Sum-rule bounds on the polarizability of GaB

GaB has a bond of 2.51 Å, with z pointing from Ga to B. Ĥ is the Coulomb Hamiltonian of 6 electrons (30 more are frozen) in 6 orbitals: 8σ² 9σ² 10σ² of Hartree–Fock (RHF) in aug-cc-pVDZ, and the 3 virtual combinations spanning their coupled response to an electric field along x. Its rounded integrals define a finite-basis problem, not the continuum one. Energies are in Eh, with totals counted from E(RHF) = −1947.727 Eh. The Fock levels are 8σ −0.547 (59% on B), 9σ −0.399 (61% on Ga), 10σ −0.230 (55% on B), v₁ 0.002, v₂ 0.092 and v₃ 0.375. Percentages are uncertified weights of orbitals on atoms and, below, of vectors in excitations i → a of the RHF determinant (only the largest are listed).

ψ is the lowest of 92 ¹A₁ states (in C₂v). An excited state n, at ω above it, has strength s = |⟨n|X|ψ⟩|², where X sums the electrons' coordinates. Bound α_xx = 2Σs/ω in atomic units, from the sums m_k = Σsωᵏ, which are expectation values in ψ, and a sharp floor under ω. Bounds are rounded outwards. Widths are taken from the printed bounds; other table entries, intermediate steps and diagnostics use unrounded values.

X takes ψ into 83 excited ¹B₁ states, as 30% 9σ → v₂, 25% 8σ → v₁ and 21% 10σ → v₃. The lowest (82% 10σ → v₁) has ω ≥ Δ = 0.021. Both ψ and Δ come from an untimed diagonalization, and are then verified. The sums are m₀ = 6.82381, m₁ = 2.41678, m₂ = 0.909507 and m₃ = 0.352620. Putting every ω at Δ gives Unsöld's α_xx ≤ 2m₀/Δ = 13.648/0.021 ≈ 650. The mean is a₁ = m₁/m₀ = 0.35417, so by convexity α_xx ≥ 13.648/0.35417 ≈ 38.5. With the variance b₁² = m₂/m₀ − a₁² ≈ 0.00785, the worst case is a 2×2 matrix with elements a₁, b₁ and a* that has one level at Δ. That needs a* = 0.021 + 0.00785/(0.35417 − 0.021) ≈ 0.04456, so α_xx ≤ 13.648/(0.35417 − 0.00785/0.04456) ≈ 76.7. From m₃ the true element is a₂ ≈ 0.2153, and 13.648/(0.35417 − 0.00785/0.2153) ≈ 42.9 is a lower bound again. In general the sums through m_2k fix k Lanczos steps, and α_xx = 2m₀/(a₁ − b₁²/(a₂ − b₂²/…)). As the derivatives of 1/ω alternate in sign, this is too low when cut off after a_k (Gauss), and too high when closed by the a* that puts a pole at Δ (Radau):
k | a_k | b_k | a* | α_xx ≥ | ≤ | width/middle
1 | 0.3542 | 0.08859 | 0.04456 | 38.5 | 76.7 | 66%
2 | 0.2153 | 0.2252 | 0.3180 | 42.9 | 63.9 | 39%
3 | 0.5484 | 0.2987 | 0.4082 | 47.0 | 60.3 | 25%
4 | 0.6825 | 0.4045 | 0.6174 | 50.4 | 59.1 | 16%
5 | 0.9586 | 0.4152 | 0.5262 | 53.3 | 58.5 | 9.3%
6 | 1.065 | 0.5442 | 0.5704 | 54.6 | 58.0 | 6.0%
7 | 0.8091 | 0.4506 | 0.8713 | 56.0 | 57.9 | 3.3%
8 | 1.104 | 0.3317 | 0.4939 | 57.13 | 57.79 | 1.1%
9 | 1.042 | 0.5680 | 0.6091 | 57.37 | 57.76 | 0.68%

The 9 steps take 0.2 ms. At k = 2, Gauss puts the rounded strengths 1.307 at 0.172 and 5.516 at 0.397, and Radau 0.293 at 0.021, 5.749 at 0.349 and 0.781 at 0.518. The uncertified spectrum's main lines are 0.206 at 0.022 (82% 10σ → v₁), 1.50 at 0.327 (71% 9σ → v₂) and 3.62 at 0.403 (82% 10σ → v₃). Radau's pole at Δ gives 44% of its bound, and the real level 33% of α_xx. The upper side has 30% of the unrounded slack. The oscillator strengths sum to 2m₁ = 4.83, against 6 active electrons.

For comparison, coupled Hartree–Fock with all electrons and all of aug-cc-pVDZ gives α_xx = 85.8 (uncertified). At a frequency ν < 0.021, 2/ω becomes 1/(ω − ν) + 1/(ω + ν). At k = 9, the ν² coefficient of α_xx lies in [39361, 43762], and α_xx(ν) in:
ν | k = 1 | k = 2 | k = 9
0.0063 | [38.5, 81.0] | [42.9, 66.7] | [59.06, 59.66]
0.013 | [38.5, 103.4] | [43.0, 81.3] | [67.4, 69.7]
0.019 | [38.6, 270.5] | [43.2, 190.0] | [110, 144]

Changing Ga–B from 2.51 Å, with new orbitals:
Ga–B | Δ | m₀ | a₁ | b₁ | α_xx at k = 1 | at k = 9
2.90 Å | 0.041 | 6.820 | 0.3231 | 0.0737 | [42.2, 58.6] | [52.686, 52.726]
3.40 Å | 0.036 | 8.224 | 0.3099 | 0.0385 | [53.0, 60.0] | [54.0797, 54.0883]
4.00 Å | 0.031 | 8.649 | 0.2993 | 0.0494 | [57.8, 72.6] | [61.321, 61.369]

So α_xx is lower at 2.90 Å than at any other value shown.